Quantum Max Cut on a graph with 5 vertices and 8 edges, with weights

On 5 qubits, hᵢⱼ = (1 − SWAPᵢⱼ)/2 projects on a singlet. Bound the top eigenvalue λ of Σ w hᵢⱼ over the 8 edges:
w = 3 on 1–2, 1–4
w = 2 on 2–3, 2–4, 2–5, 3–4, 3–5, 4–5

Bounds are rounded outwards (lower ones down, upper ones up). Percentages come from the printed bounds, and the share of λ that the matching achieves is rounded down.

Any state's score bounds λ from below. A maximum cut, {1,3,5} | {2,4}, misses 2–4, 3–5, and scores 14/2 as a product state. Singlets on the matching 1–4, 2–3 leave 1/4 on the other edges, and score 5 + 13/4 = 8.25.

From above, a star of d edges has Σh ≤ (d+1)/2, so the positive parts of 2⟨h⟩ − 1 form a fractional matching. Its dual, yᵢ + yⱼ ≥ w with y = 2 on {1} and 1 on {2,3,4,5}, gives λ ≤ (18 + 6)/2 = 12.

Squares of Hermitian operators are nonnegative, and expand by h² = h and {hᵢⱼ, hᵢₖ} = (hᵢⱼ + hᵢₖ − hⱼₖ)/2. Images are under the 4 symmetries generated by (3 5) and (2 4).
  (3 − 2(h₁₂ + h₁₄))² = 9 − 6(h₁₂ + h₁₄) − 2h₂₄, weight 5
  (2 − (h₁₂ + h₂₃ + h₂₄ + h₂₅))² = 4 − 1.5(h₁₂ + h₂₃ + h₂₄ + h₂₅) − 0.5(h₁₃ + h₁₄ + h₁₅ + h₃₄ + h₃₅ + h₄₅), weight 12, 2 images
  (3 − 2(h₂₃ + h₂₅ + h₃₅))² = 9 − 6(h₂₃ + h₂₅ + h₃₅), weight 2, 2 images
The weighted sum is ≥ 0, with constant 5×9 + 2×12×4 + 2×2×9 = 177. Dropping non-edges, each coefficient of −h should reach 18w:
  1–2, 1–4: 5×6 + 12×1.5 + 12×0.5 = 54
  2–3, 2–5, 3–4, 4–5: 12×1.5 + 12×0.5 + 2×6 = 36
  2–4: 5×2 + 2×12×1.5 = 46
  3–5: 2×12×0.5 + 2×2×6 = 36
So λ ≤ 177/18 < 9.8334.

Diagonalization certifies 9.38600 ≤ λ ≤ 9.38601. Measured from the lower end, the stars are 28% off and these squares 4.8%. At level k of a hierarchy, a semidefinite program finds the best sum of squares of degree-k polynomials in Paulis or swaps:
  Pauli level 1 (5 moments): λ ≤ 12.0001, 28% off
  swap level 1 (11 moments): λ ≤ 9.4628, 0.82% off
  Pauli level 2 (11 moments): λ ≤ 9.3961, 0.11% off
  swap level 2 (11 moments, 0.1 s): λ ≤ 9.38601, <0.001% off

Uncertified ⟨h⟩ at swap level 1 (in brackets, the top eigenstate), for one edge of each symmetry class: 0.72 (0.71) on 1–2, 0.61 (0.64) on 2–3, 0.00 (0.00) on 2–4, 0.13 (0.00) on 3–5. The relaxation puts 4.077 on the 10 pairs within {1…5}, where a total spin ≥ 1/2 allows (5 − 1)(5 + 3)/8 = 4. That constraint alone gives 9.38601, closing over 99% of the gap.

Total spin 5/2 scores 0. For each lower total spin S, the top eigenvalue, and its bound from swap level 1 with ⟨hS²⟩ = S(S+1)⟨h⟩ imposed:
  S = 3/2, irrep [4,1], dimension 5 − 1 = 4: 6; bound 6.001
  S = 1/2, irrep [3,2], dimension 10 − 5 = 5: x/2 ≈ 9.386, where x² − 29x + 192 = 0; bound 9.387
Only S = 1/2 has a bound reaching λ.

By the printed squares alone, the matching achieves 8.25/9.8334 ≥ 83.8% of λ.